Temple and Schur bounds for Cr₄ as a butterfly

All 4 sites are Cr³⁺ (s = 3/2). H = Σ J Sᵢ·Sⱼ over 5 bonds (model values, cm⁻¹):
J = 12 on 1–2, 1–3, 1–4
J = 10 on 2–3
J = 8 on 2–4
Bound E(S), the lowest energy of total spin S, and find the ground state's spin.

Bounds are rounded outwards (lower ones down, upper ones up), and the terms of Schur's sum are rounded up. Errors and differences come from the printed numbers.

With S(…) summing spins, H is H₀ = 8 S₂·S(3,4) + 12 S₁·S(2,3,4) plus V = 2 S₂·S₃. If S(3,4) and S(2,3,4) have spins a and b, H₀ has Kambe's levels ε = −4 a(a+1) − 2 b(b+1) + 6 S(S+1) − 37.5. Also 2 S₂·S₃ ≥ −2×(3/2)×(3/2 + 1) = −7.5.

By Weyl, a sector's nth level is at least its nth ε − 7.5; ρ is this bound for n = 2. Its first Kambe state has ⟨H⟩ = η ≥ E, where each bond of V adds J × projection factors × the dot product of the groups it joins. V's squared elements w to other states follow from 6j symbols, and only nonzero ones are listed. Temple gives E ≥ η − Σw/(ρ − η) if η < ρ. The Schur complement gives E ≥ L if L < ρ and Σ w/(ε − 7.5 − L) ≤ η − L.

S = 0, 4 multiplets: (a, b) = (3, 3/2) at ε = −93, (2, 3/2) at −69, (1, 3/2) at −53, (0, 3/2) at −45.
  η = −93 + 2×(1/2)×(−6) = −99, and ρ = −76.5.
  To (2, 3/2) at −69: w = 2²×63/80 = 3.15
  Temple: E ≥ −99 − 3.15/22.5 ≥ −99.140.
  Schur: L = −99.14 works, as 3.15/22.64 ≤ 0.1392 ≤ 0.14.

S = 1, 9 multiplets: (a, b) = (3, 5/2) at ε = −91, (3, 3/2) at −81, (2, 5/2) at −67, (2, 3/2) at −57, …
  η = −91 + 2×(1/2)×(−7/2) = −94.5, and ρ = −88.5.
  To (2, 5/2) at −67: w = 2²×8/5 = 6.4
  Temple: E ≥ −94.5 − 6.4/6 ≥ −95.567.
  Schur: L = −94.816 works, as 6.4/20.316 ≤ 0.3151 ≤ 0.316.

Diagonalization certifies −99.117089 ≤ E(0) ≤ −99.117088. Errors from that upper end, relative to η − E ≈ −99 + 99.117088 = 0.117088, with Schur and Ritz keeping the lowest Kambe states exactly:
  Weyl: ≥ −100.5 (1181%)
  Temple: ≥ −99.140 (20%)
  1 state: ≥ −99.14 (20%), ≤ −99 (100%)
  2 states: ≥ −99.11724 (0.13%), ≤ −99.11616 (0.79%)
  3 states: ≥ −99.117090 (<0.01%), ≤ −99.117081 (<0.01%)
Second-order perturbation theory, −99 − 3.15/24 ≈ −99.131, is too low by 12% of η − E.

For other spins Weyl gives E(2) ≥ −88.5 from (3, 7/2), E(3) ≥ −70.5 from (3, 9/2), E(4) ≥ −22.5 from (3, 9/2), and no less for the rest. So S = 0 is lowest, by between −94.816 + 99.117088 = 4.301088 and −94.5 + 99.117089 = 4.617089 cm⁻¹.